Slowest relaxation of a stirred mixture of 4 species

N particles react by
2A ⇌ A + B, k = 6 forward, 9 back
A + B ⇌ 2B, k = 4 forward, 6 back
A + C ⇌ B + C, k = 6 forward, 9 back
A + D ⇌ B + D, k = 6 forward, 9 back
B + D ⇌ 2C, k = 27 forward, 6 back
at rates k·nn′/N, or k·n(n − 1)/N for like reactants. Bound the master equation's least nonzero decay rate Δ, over all compositions, as N → ∞.

All bounds are rounded outwards (lower ones down, upper ones up). The percentage width comes from the printed bounds.

Write dp/dt = −Hp/N. Detailed balance holds at A:B:C:D = 3:2:3:1, so H is similar to a sum of positive terms hᵢⱼ, one for each pair of particles. It conserves n(C) + 2n(D). Two particles: H = [[12,−9,0], [−12,13,−12], [0,−4,12]] on AA,AB,BB; H = [[6,−9], [−6,9]] on AC,BC; H = [[6,−9,0], [−6,36,−12], [0,−27,12]] on AD,BD,CC; and H = 0 on any other pair. So a pair term has norm at most 46.673.

Upper bounds. The fractions obey a′ = −6a² + 5ab − 6ac − 6ad + 6b² + 9bc + 9bd, b′ = 6a² − 5ab + 6ac + 6ad − 6b² − 9bc − 36bd + 6c², c′ = 54bd − 12c², d′ = −27bd + 6c². Near an equilibrium, linear observables are eigenfunctions up to an error of order 1/√N, so each nonzero eigenvalue x of the linearized dynamics is at least Δ. Among the species present, its matrix is minus the Jacobian. For absent species it is instead minus the rate matrix of one such particle in that background, which counts as lost when a reaction leaves two of them. A search for equilibria with low x gave these examples. By composition A:B:C:D,
0:0:0:1 has [[6,−9,0,0], [−6,36,0,0], [0,0,0,0], [0,0,0,0]], x²(x² − 42x + 162) = 0, so Δ ≤ 21 − 3√31 ≤ 4.29671.
3:2:0:0 has [[26,−39,0,0], [−26,39,0,0], [0,0,0,0], [0,0,0,54]]/5, x²(5x − 54)(x − 13) = 0, so Δ ≤ 54/5.
3:2:18:36 has [[350,−525,0,0], [−350,1497,−216,54], [0,−1944,432,−108], [0,972,−216,54]]/59, x²(3481x² − 137647x + 765450) = 0, so Δ ≤ 6.695.
3:2:3:1 has [[50,−75,0,0], [−50,102,−36,54], [0,−54,72,−108], [0,27,−36,54]]/9, x²(9x² − 278x + 1900) = 0, so Δ ≤ (139 − √2221)/9 ≤ 10.21.
3:2:6:4 has [[86,−129,0,0], [−86,237,−72,54], [0,−216,144,−108], [0,108,−72,54]]/15, x²(15x − 134)(5x − 129) = 0, so Δ ≤ 134/15.

Lower bounds. H² sums products of pair terms that coincide (≥ 0), share one particle (T) or are disjoint (R ≥ 0). If T + tR ≥ κH for n particles and some fixed t, averaging over the n-subsets of N particles gives T + tR(n − 3)/(N − 3) ≥ κH(N − 2)/(n − 2). For large N the left side is at most H², so Δ ≥ κ/(n − 2). For n = 3, κ is the least generalized eigenvalue away from the zero mode. On the classes of connected states on which H acts:
AAA,AAB,ABB,BBB: H = [[36,−18,0,0], [−36,38,−30,0], [0,−20,38,−36], [0,0,−8,36]], T = [[1188,−882,432,0], [−1764,1790,−1530,756], [576,−1020,1490,−1764], [0,112,−392,1008]], κ³ − 92κ² + 2467κ − 18312 = 0, κ = 12.34
AAC,ABC,BBC: H = [[24,−18,0], [−24,28,−30], [0,−10,30]], T = [[576,−576,432], [−768,966,−1170], [192,−390,738]], 5κ² − 243κ + 2376 = 0, κ = 13.56
AAD,ABD,ACC,BBD,BCC: H = [[24,−18,0,0,0], [−24,55,−12,−30,0], [0,−27,24,0,−18], [0,−10,0,84,−12], [0,0,−12,−54,30]], T = [[576,−819,108,432,0], [−1092,1992,−372,−3114,468], [324,−837,468,1782,−702], [192,−1038,264,4464,−792], [0,702,−468,−3564,1026]], 62κ⁴ − 6672κ³ + 207684κ² − 1966599κ + 950616 = 0, κ = 0.5104
ACD,BCD,CCC: H = [[12,−18,0], [−12,45,−36], [0,−27,36]], T = [[180,−513,324], [−342,1404,−1188], [162,−891,864]], 2κ² − 78κ + 477 = 0, κ = (39 − 9√7)/2
ADD,BDD,CCD: H = [[12,−18,0], [−12,72,−12], [0,−54,12]], T = [[180,−756,108], [−504,2700,−432], [324,−1944,324]], κ² − 42κ + 162 = 0, κ = 21 − 3√31
So Δ ≥ 0.510.
For n = 4, t = 1, κ is the least generalized eigenvalue away from the zero mode. On the worst classes of connected states on which H acts:
AAAD,AABD,AACC,ABBD,ABCC,BBBD,BBCC: H = [[54,−27,0,0,0,0,0], [−54,86,−12,−48,0,0,0], [0,−27,48,0,−27,0,0], [0,−32,0,116,−12,−63,0], [0,0,−36,−54,55,0,−48], [0,0,0,−14,0,144,−12], [0,0,0,0,−16,−81,60]], T + R = [[3348,−2952,216,1188,0,0,0], [−5904,7958,−1032,−8190,792,2700,0], [972,−2322,2520,2754,−2286,0,1188], [1584,−5460,816,12242,−1476,−14346,1224], [0,2376,−3048,−6642,4170,7290,−4680], [0,400,0,−3188,360,16992,−1872], [0,0,528,1836,−1560,−12636,4140]], κ = 6.316
AADD,ABDD,ACCD,BBDD,BCCD,CCCC: H = [[36,−27,0,0,0,0], [−36,97,−12,−48,0,0], [0,−54,30,0,−27,0], [0,−16,0,156,−12,0], [0,0,−18,−108,66,−72], [0,0,0,0,−27,72]], T + R = [[1656,−2610,216,1188,0,0], [−3480,7944,−948,−10332,792,0], [1296,−4266,1296,5508,−1944,1296], [528,−3444,408,19512,−2088,864], [0,2376,−1296,−18792,5670,−6480], [0,0,324,2916,−2430,4320]], κ = 10.78
ACDD,BCDD,CCCD: H = [[18,−27,0], [−18,81,−36], [0,−54,36]], T + R = [[540,−1782,648], [−1188,5508,−2484], [648,−3726,1836]], κ² − 81κ + 882 = 0, κ = (81 − 3√337)/2
ADDD,BDDD,CCDD: H = [[18,−27,0], [−18,108,−12], [0,−81,12]], T + R = [[540,−2268,216], [−1512,8100,−864], [972,−5832,648]], κ² − 84κ + 648 = 0, κ = 42 − 6√31
So Δ ≥ 3.15.

Lower bounds on Δ as n grows. Knabe's version uses only the n-particle gap ε and the pair term's norm, and the other columns are κ/(n − 2):
n | largest matrix | gap ε of H ≥ | Knabe (ε − 46.673)/(n − 2) | t = 0 | t = 1 | t = 100 | seconds
3 | 5 | 12 | none | 0.510 | 0.510 | 0.510 | 0.04
4 | 7 | 16.43 | none | 2.19 | 3.15 | 4.29670 | 0.06
5 | 9 | 20.8 | none | 3.18 | 4.29670 | 4.29670 | 0.08
7 | 15 | 29.47 | none | 4.29670 | 4.29670 | 4.29670 | 0.1
10 | 26 | 42.41 | none | 4.29670 | 4.29670 | 4.29670 | 0.2
15 | 51 | 63.93 | 1.32 | 4.29670 | 4.29670 | 4.29670 | 0.4
25 | 126 | 106.9 | 2.61 | 4.29670 | 4.29670 | 4.29670 | 1

So 4.29670 ≤ Δ ≤ 4.29671, a width of under 0.001% of the upper bound. A worst state (uncertified) at n = 25, t = 100 has mean composition 4:<1:<1:96%, against 0:0:0:100% for the best equilibrium above.